Weighted cluster bounds for the t–Jz model on the Union Jack lattice at n = 3/4

Spin-½ electrons move on an infinite two-dimensional lattice with sites A and B in each cell, and the operators c are projected so that no site is doubly occupied. Each cell's bonds, with the far end's cell offset in brackets, are of two types:
  α (half-diagonals): A–B, B–A(1,0), B–A(0,1), B–A(1,1)
  β (sides): A–A(1,0), A–A(0,1)
Coordination numbers are 8 for A, and 4 for B.

  H = Σ_bonds [−t T_ij + Jz(Sᶻ_i Sᶻ_j − (1/4) n_i n_j)],

with T_ij = Σ_σ (c†_iσ c_jσ + h.c.), n_i = n_i↑ + n_i↓ and S_i the spin at i. Here t = 1 and Jz = 0.4. There are n = 3/4 electrons per site, or 3/2 per cell, with any magnetization, and e is the ground-state energy per site. How well do clusters of 2 to 10 sites bound e from below?

Bounds are rounded outwards (lower ones down, upper ones up), and levels are rounded down unless marked “about”. Unless stated otherwise, gaps and percentages come from the printed numbers.

Single bonds. Sharing each site's terms equally among its bonds writes H − μ Σ n_i, with μ = 4.5, as a sum of two-site operators h.
  α, 4 per cell (1 = A, 2 = B): h = −T_12 + 0.4 Sᶻ_1 Sᶻ_2 − 0.1 n_1 n_2 − 0.5625 n_1 − 1.125 n_2. With N = 0 to 2 electrons the lowest levels are 0, −27/32 − (1/32)√1105 ≥ −1.8826 and −1.8875.
  β, 2 per cell (1 = A, 2 = A): h = −T_12 + 0.4 Sᶻ_1 Sᶻ_2 − 0.1 n_1 n_2 − 0.5625(n_1 + n_2). The levels are 0, −1.5625 and −1.325.
A cell has ⟨Σ n_i⟩ = 1.5, so e ≥ [4 × (−1.8875) + 2 × (−1.5625) + 4.5 × 1.5]/2 = −1.9625.

Upper bounds come from trial states. Uncorrelated sites, filled at random, have energy −0.16875. A Fermi sea with one fixed spin direction on each site (a net spin of 0.38 per site) gives e ≤ −0.7830. Separate strips holding 5/6 of the bonds, in matrix-product states of bond dimension 120, give e ≤ −0.9627. A gap is the distance from a lower bound to −0.9627, relative to the energy −0.16875 + 0.9627 ≈ 0.7940 gained over the uncorrelated sites.

Anderson's clusters. Averaging a ground state over the lattice's symmetries keeps its energy and gives equivalent terms equal means. So if a cluster operator h has the same total coefficient, for each type of term, as one cell of H − μ Σ n_i, then 2e − 1.5μ = ⟨h⟩, which is at least the lowest level λ of h over all sectors of particle number and Sᶻ. Each bound has its own best μ, and a cluster's means refer to a mixture of the lowest states of h with the right density. The table gives the lower bound on e when each total is shared equally, and when the shares are optimized. Sites are named by position, so B10 is site B of cell (1,0).
row | sites | shape | bonds | largest sector | equal weights | optimized | gap | seconds
(a) | A00 B00 A01 | triangle | 2α 1β | 6 | −1.8466 | −1.8466 | 111% | <0.1
(b) | B00 A01 B01 A11 | two triangles | 4α 1β | 12 | −1.7046 | −1.7046 | 93% | <0.1
(c) | A00 B00 A01 A10 | two triangles | 3α 2β | 12 | −1.5959 | −1.5405 | 73% | 0.1
(d) | A00 B00 A01 A10 A11 | four triangles | 4α 4β | 30 | −1.3657 | −1.3657 | 51% | <0.1
(e) | A00 B00 A01 B01 A10 A11 | five triangles | 6α 4β | 90 | −1.3478 | −1.3057 | 43% | 0.3
(f) | B00 A01 B01 A02 B02 A11 A12 | six triangles | 8α 4β | 210 | −1.3165 | −1.2787 | 40% | 0.6
(g) | A00 B00 A01 B01 A02 A10 A11 | six triangles | 7α 5β | 210 | −1.3620 | −1.2945 | 42% | 2
(h) | A00 B00 A01 B01 A02 A10 A11 A12 | eight triangles | 8α 7β | 560 | −1.3160 | −1.2672 | 38% | 2
(i) | A00 B00 A01 B01 A02 A10 B10 A11 A12 | nine triangles | 10α 7β | 1680 | −1.3027 | −1.2377 | 35% | 16
(j) | B00 A01 B01 A10 B10 A11 B11 A12 A21 | eight triangles | 12α 4β | 1680 | −1.2901 | −1.2057 | 31% | 3
(k) | A00 B00 A01 B01 A10 B10 A11 B11 A12 A21 | ten triangles | 13α 6β | 4200 | −1.2795 | −1.1916 | 29% | 27
With equal weights (g) loses to some smaller cluster. Optimized, (f) with 7 sites beats every equal-weight row. At equal size, optimized (j) beats (i) despite having fewer bonds.

Number the sites as listed, from 1. Row (c) has bonds α 12 23 24, β 13 14. Its optimized weights, at μ = 2.78, round to
  h = −1.26 T_12 − 2.74(T_23 + T_24)/2 − 2(T_13 + T_14)/2 − 0.98 Sᶻ_1 Sᶻ_2 + 2.58(Sᶻ_2 Sᶻ_3 + Sᶻ_2 Sᶻ_4)/2 + 0.8(Sᶻ_1 Sᶻ_3 + Sᶻ_1 Sᶻ_4)/2 − 0.76 n_1 n_2 + 0.36(n_2 n_3 + n_2 n_4)/2 − 0.2(n_1 n_3 + n_1 n_4)/2 − 1.06 n_1 − 1.72(n_3 + n_4)/2 − 2.78 n_2.
With 0, 1, 2, … electrons the lowest levels are about 0.00, −4.86, −7.252, −7.251, −7.250. The proved minimum gives e ≥ [−7.2518 + 2.78 × 1.5]/2 = −1.5409. A separate certificate, not shown, has less rounded coefficients, and its own minimum over all particle numbers gives −1.5405.

Row (e) has bonds α 12 23 25 26 34 46, β 13 15 36 56. Its optimized weights, at μ = 2.21, round to
  h = −1.45(T_12 + T_25)/2 − 1.6(T_23 + T_26)/2 − 0.95(T_34 + T_46)/2 − 1.02(T_13 + T_56)/2 − 0.43 T_15 − 0.55 T_36 + 0.02(Sᶻ_1 Sᶻ_2 + Sᶻ_2 Sᶻ_5)/2 + 1.32(Sᶻ_2 Sᶻ_3 + Sᶻ_2 Sᶻ_6)/2 + 0.26(Sᶻ_3 Sᶻ_4 + Sᶻ_4 Sᶻ_6)/2 + 0.59(Sᶻ_1 Sᶻ_3 + Sᶻ_5 Sᶻ_6)/2 − 0.15 Sᶻ_1 Sᶻ_5 + 0.36 Sᶻ_3 Sᶻ_6 − 0.37(n_1 n_2 + n_2 n_5)/2 + 0.31(n_2 n_3 + n_2 n_6)/2 − 0.34(n_3 n_4 + n_4 n_6)/2 − 0.25(n_1 n_3 + n_5 n_6)/2 + 0.01 n_1 n_5 + 0.04 n_3 n_6 − 0.65(n_1 + n_5)/2 − 1.56(n_3 + n_6)/2 − 1.93 n_2 − 0.28 n_4.
The levels are about 0.00, −3.34, −5.23, −5.76, −5.928, −5.926, −5.51. The proved minimum gives e ≥ [−5.9278 + 2.21 × 1.5]/2 = −1.3064. A separate certificate with less rounded coefficients gives −1.3057.

Row (j) has bonds α 12 14 16 23 36 38 45 56 59 67 78 79, β 26 46 68 69. In its certificate, at μ = 1.67, h is the sum over rows of the coefficient times the average of the operators.
operators | equal share | mean at equal shares (uncertified) | optimized coefficient, rounded
T_ij on α bonds, total −4:
  T_12, T_14, T_23, T_38, T_45, T_59, T_78, T_79 | 2/3 | 0.35 | −1.12
  T_16, T_36, T_56, T_67 | 1/3 | 0.29 | −2.88
Sᶻ_i Sᶻ_j on α bonds, total 1.6:
  Sᶻ_1 Sᶻ_2, Sᶻ_1 Sᶻ_4, Sᶻ_2 Sᶻ_3, Sᶻ_3 Sᶻ_8, Sᶻ_4 Sᶻ_5, Sᶻ_5 Sᶻ_9, Sᶻ_7 Sᶻ_8, Sᶻ_7 Sᶻ_9 | 2/3 | −0.10 | −0.2
  Sᶻ_1 Sᶻ_6, Sᶻ_3 Sᶻ_6, Sᶻ_5 Sᶻ_6, Sᶻ_6 Sᶻ_7 | 1/3 | −0.03 | 1.8
n_i n_j on α bonds, total −0.4:
  n_1 n_2, n_1 n_4, n_2 n_3, n_3 n_8, n_4 n_5, n_5 n_9, n_7 n_8, n_7 n_9 | 2/3 | 0.56 | 0.82
  n_1 n_6, n_3 n_6, n_5 n_6, n_6 n_7 | 1/3 | 0.44 | −1.22
n_i on A, total −1.67:
  n_2, n_4, n_8, n_9 | 4/5 | 0.72 | −1.39
  n_6 | 1/5 | 0.57 | −0.28
The terms that leave no choice add −2(T_26 + T_46 + T_68 + T_69)/4 + 0.8(Sᶻ_2 Sᶻ_6 + Sᶻ_4 Sᶻ_6 + Sᶻ_6 Sᶻ_8 + Sᶻ_6 Sᶻ_9)/4 − 0.2(n_2 n_6 + n_4 n_6 + n_6 n_8 + n_6 n_9)/4 − 1.67(n_1 + n_3 + n_5 + n_7)/4.
The levels are about 0.00, −2.23, −3.54, −4.06, −4.55, −4.80, −4.916, −4.916, −4.893, −4.64. The proved minimum gives e ≥ [−4.9165 + 1.67 × 1.5]/2 ≥ −1.2058. A separate certificate with less rounded coefficients gives −1.2057. Equal weights let ⟨n_2⟩ exceed ⟨n_6⟩ by 0.15, and the optimum brings both to about 0.68.

Reweighting (j) gains 0.0844, or 26% of its gap at equal weights. By the unrounded bounds of separate runs, reweighting only Sᶻ_i Sᶻ_j gives 32% of that gain, only n_i gives 23%, only n_i n_j gives 19% and only T_ij gives 4%. Reweighting all but Sᶻ_i Sᶻ_j gives 54%, all but n_i gives over 99%, all but n_i n_j gives 98% and all but T_ij gives 51%.

The gap 0.2430 of (j) splits among the terms of H by the difference of their uncertified means:
term | coefficient per site | mean in the bound | in the best trial state | part of the gap
T_ij on α bonds | −2 | 0.3296 | 0.2612 | 0.137
T_ij on β bonds | −1 | 0.3524 | 0.2371 | 0.115
Sᶻ_i Sᶻ_j on β bonds | 0.4 | −0.0154 | −0.0279 | −0.005
Three smaller terms, not listed, make up −0.004.

Result: −1.1916 ≤ e ≤ −0.9627, a gap of 29%. The lower bound comes from row (k), by a separate certificate that is not shown. The best mean-field energy found, −0.7830, is too high by 0.1797 to 0.4086.